Is there a bond in the 6fπ state of CH⁶⁺?

An electron in ℝ³ has H = −½Δ − 6/r_A − 1/r_B in atomic units, with A and B fixed R apart. In ξ = (r_A+r_B)/R and η = (r_B−r_A)/R, the level that becomes 6f in the united atom, 6fπ, has axial angular momentum m = 1, 2 nodes in ξ and 2 nodes in η. With its energy E(R), does W = E + 6/R have a well, or dip under its limit at infinite R?

Bounds are rounded outwards (lower ones down, upper ones up), with distances after "good to" rounded up. The percentage and the limit on t come from the printed numbers, and are rounded down.

4pπ, 5dπ and 6fπ never cross, so at large R they end at −9/8 (n = 4 on A), −18/25 (n = 5 on A) and −1/2 (n = 6 on A), 6fπ with parabolic numbers n₁ = 2, n₂ = 2. There W ≈ −1/2 + 5/R + 35/(2R³) (uncertified), which repels at long range through the charges 1 and 5 of the fragments.

With E = −2p²/R², 2r_Ar_B(H−E) is the sum of X = −∂(ξ²−1)∂ + 1/(ξ²−1) + p²(ξ²−1) − 7Rξ on ξ > 1 and Y = −∂(1−η²)∂ + 1/(1−η²) + p²(1−η²) − 5Rη on |η| < 1. X's third eigenvalue α and Y's third β grow with p and cancel at the level, so 6fπ lies above a trial energy exactly when α + β > 0 there. On Laguerre and Legendre series, X and Y are diagonal plus a sum of squares. Dropping the squares beyond a cut gives exact floors under α and β, and zeroing the coefficients beyond it gives ceilings. At R = 70.1, cuts at N Laguerre and L Legendre terms give:
N | L | W ≥ | W ≤ | above −1/2?
4 | 16 | −0.7534 | −0.3498 | undecided
4 | 18 | −0.5657 | −0.3847 | undecided
4 | 20 | −0.4780 | −0.4083 | yes
4 | 23 | −0.4438 | −0.4247 | yes
4 | 26 | −0.4300 | −0.4282 | yes
4 | 29 | −0.4288 | −0.4286 | yes

By the virial theorem the product RE falls as R grows, with slope −⟨−½Δ⟩. So a floor under E at R keeps W ≥ −1/2 inwards as far as (RE + 6)/(−1/2). From R = 80:
E(80) ≥ −0.513, so RW ≥ 80×(−0.513) + 6 = −35.04, good to 70.1.
E(70.1) ≥ −0.515, so RW ≥ 70.1×(−0.515) + 6 = −30.1015, good to 60.3.
E(60.3) ≥ −0.517, so RW ≥ 60.3×(−0.517) + 6 = −25.1751, good to 50.4.
E(50.4) ≥ −0.52, so RW ≥ 50.4×(−0.52) + 6 = −20.208, good to 40.5.
E(40.5) ≥ −0.525, so RW ≥ 40.5×(−0.525) + 6 = −15.2625, good to 30.6.
E(30.6) ≥ −0.533, so RW ≥ 30.6×(−0.533) + 6 = −10.3098, good to 20.7.
E(20.7) ≥ −0.547, so RW ≥ 20.7×(−0.547) + 6 = −5.3229, good to 11.
E(11) ≥ −0.582, so RW ≥ 11×(−0.582) + 6 = −0.402, good to 1.
E(1) ≥ −0.687, so RW ≥ 1×(−0.687) + 6 = 5.313, which isn't negative.
These 9 steps (0.1 s) prove W ≥ −1/2 for all R ≤ 80. They exclude neither a well above −1/2 nor one beyond 80. The 5/R alone would allow steps of 5/(1/2) ≈ 10; the first is 9.9, and the shortest but the last 9.7.

At R = 70.1, E ≤ −0.51421 lies at least 0.0142 under −1/2, which is at least 16.5% of the repulsion 6/70.1. Multiplying both charges by t and dividing R by t multiplies E by t² and the repulsion by t³, so 6fπ would dip under its limit for t < 0.165.